Weighted clusters for a Kitaev-type model in a field on the hyperoctagon lattice, K = (1, 1), h = 0.6

Spins 1/2 with Pauli matrices σ = (X, Y, Z) sit on the infinite hyperoctagon lattice (the cubic three-coordinated net (10,3)-a). Its 3D cell has eight sites (A1 to A8), and A6(−1,0,0) is A6 shifted by (−1,0,0) cells. Each cell's twelve bonds form two symmetry classes:
class 1, K₁ = 1: x-bonds A1–A4, A2–A8, A3–A6(−1,0,0), A5–A7; y-bonds A1–A3, A2–A5, A4–A6, A7–A8(1,0,0) (making chains)
class 2, K₂ = 1: z-bonds A1–A2, A3–A8(0,−1,0), A4–A5(0,0,1), A6–A7(0,−1,1) (making dimers)
H = Σ K σᵞᵢσᵞⱼ − h Σ (Xᵢ + Yᵢ + Zᵢ) counts each bond once, with h = 0.6. Here γ is the bond's own axis. Bound the ground-state energy per site, e.

Bounds are rounded outwards (lower ones down, upper ones up), and the levels in the term-by-term sum down. Gaps and percentages come from the printed numbers.

Let k₁, k₂ be the means of ⟨σᵞσᵞ⟩ over each class and m that of ⟨X + Y + Z⟩ over the sites. Then e = k₁ + 0.5 k₂ − 0.6 m. A symmetry that permutes the bonds' axes permutes X, Y and Z with them, by a rotation that includes time reversal if the permutation is odd. One bond is diagonal in Bell states, with levels −1, −1, 1, 1. X + Y + Z is ±√3. Term by term, e ≥ −(3/2) × 1 − 1.0393 = −2.5393.

Any state bounds e from above. These repeat a unit along the given cell vectors, perhaps with commuting or disjoint gates on top, so that interval arithmetic can evaluate them on the infinite lattice.
optimized unit | repeated by | e ≤
eight unentangled spins | (1,0,0) (0,1,0) (0,0,1) | −0.77 + 10⁻⁶
eight spins with 12 commuting gates exp(−iθSᶻSᶻ), one a bond, in local axes | (1,0,0) (0,1,0) (0,0,1) | −0.9039
one 16-site cluster | (2,0,0) (0,1,0) (0,0,1) | −0.9187
one 16-site cluster joined by four 4-site gates | (1,0,0) (0,1,0) (0,0,2) | −0.9426

For Anderson's cluster bound, spread one cell's total couplings, 8 for k₁, 4 for k₂ and −4.8 for m, over the matching terms in a cluster, to make an operator W. Averaged over its symmetry copies, ⟨W⟩ = 8e in the ground state, so e ≥ λ/8 for its lowest eigenvalue λ. The weights can be tuned, and other terms added with weights that cancel over equivalent places, since neither changes that average. These are five of 32 clusters tried with tuned weights, each the best trade-off of bound and simplicity in its size range, except IV, picked as a weaker contrast:
I, a class-2 bond with three of its four neighbours: A1, A2, A3, A4, A5
II, a class-2 bond with its four neighbours and one further site: A1, A2, A3, A4, A5, A8, A3(0,1,0)
III, A1 with its three neighbours and four further sites: A1, A2, A3, A4, A5(0,0,1), A8(0,−1,0), A6, A6(−1,0,0)
IV, A1 with its three neighbours and four further sites: A1, A2, A3, A4, A6, A6(−1,0,0), A3(1,0,0), A4(−1,0,0)
V, A1 with its three neighbours and six further sites: A1, A2, A3, A4, A5, A8, A5(0,0,1), A8(0,−1,0), A6, A6(−1,0,0)

The table has certified lower bounds on e, with the number of free weights in brackets. The gap is from a row's best bound to the best trial state's energy, relative to that energy's magnitude, 0.9426.
cluster | sites | bonds by class | equal weights | tuned weights | added one- and two-site terms | added three-site terms | gap | seconds
I | 5 | 3+1 | −1.3538 | −1.3184 (6) | −1.0543 (70) | −1.0459 (202) | 11% | 1
II | 7 | 4+2 | −1.3071 | −1.2716 (10) | −1.0368 (144) | not run | 10% | 6
III | 8 | 4+3 | −1.2986 | −1.2545 (6) | −1.0199 (79) | not run | 8.2% | 7
IV | 8 | 6+1 | −1.3990 | −1.3024 (6) | −1.0530 (79) | not run | 12% | 5
V | 10 | 6+3 | −1.2666 | −1.2325 (8) | not run | not run | 31% | 5
On III, tuned weights close 12% of the gap from −1.2986 and added one- and two-site terms 66%. The 7 sites of II beat the 8 of IV by 0.0162.

Number the sites of V from 1 to 10. Each row's terms share its weight evenly.
for | terms | equal weight | mean in a ground state of that W | tuned weight
k₁ | 1–3, 1–4 | 8/3 | −0.445 | 4.12
k₁ | 2–5, 2–6 | 8/3 | −0.532 | 1.94
k₁ | 3–10, 4–9 | 8/3 | −0.532 | 1.94
k₂ | 1–2 | 4/3 | −0.445 | 2.06
k₂ | 3–8, 4–7 | 8/3 | −0.532 | 1.94
m | 1 | −0.48 | 0.346 | −0.72
m | 2 | −0.48 | 0.119 | −0.73
m | 3, 4 | −0.96 | 0.119 | −1.46
m | 5, 6 | −0.96 | 1.306 | −0.63
m | 7, 8 | −0.96 | 1.306 | −0.63
m | 9, 10 | −0.96 | 1.306 | −0.63
Equal weights let m be 0.119 on site 3 but 1.306 on the equivalent site 9. Tuning gives these two terms the weights −0.73 and −0.32, and both means become 0.953 in a mixture of the tuned W's lowest states. With these rounded weights, interval Cholesky factorization proves W ≥ −9.8600, so e ≥ −1.2325.

The best lower bound is the table's entry for III with added one- and two-site terms, whose certificate isn't printed. So −1.0199 ≤ e ≤ −0.9426, which is 0.1726 to 0.2499 below the unentangled state's −0.77. Diagonalizing 16 sites with periods (1,0,0) (0,1,1) (0,1,−1) gives an uncertified −0.9744.
uncertified mean | optimum of cluster III | best trial state | difference × coefficient in e
k₁ | −0.4198 | −0.3399 | 0.0799
k₂ | −0.4855 | −0.3413 | 0.0721
m | 0.5955 | 0.7200 | −0.0747
The last column adds up to 0.0773, which is cluster III's gap.

Retuning cluster III, without added terms, at other values of h gives these bounds, beside its uncertified means:
h | e ≥ | k₁ | k₂ | m
0 | −0.8505 | −0.54 | −0.62 | −0.03
0.2 | −0.9412 | −0.54 | −0.57 | 0.58
0.4 | −1.0789 | −0.51 | −0.50 | 0.79
0.8 | −1.4624 | −0.40 | −0.35 | 1.11
1 | −1.6988 | −0.32 | −0.27 | 1.25
1.4 | −2.2408 | −0.16 | −0.11 | 1.45
Used as a trial state at another h, the original ground state has energy e + (−m)(h − 0.6), which can't be below that row's bound. Since e ≤ −0.9426, h = 1.4 gives m ≤ (−2.2408 + 0.9426)/(−0.8) ≤ 1.623 and h = 0 gives m ≥ (−0.8505 + 0.9426)/0.6 ≥ 0.153.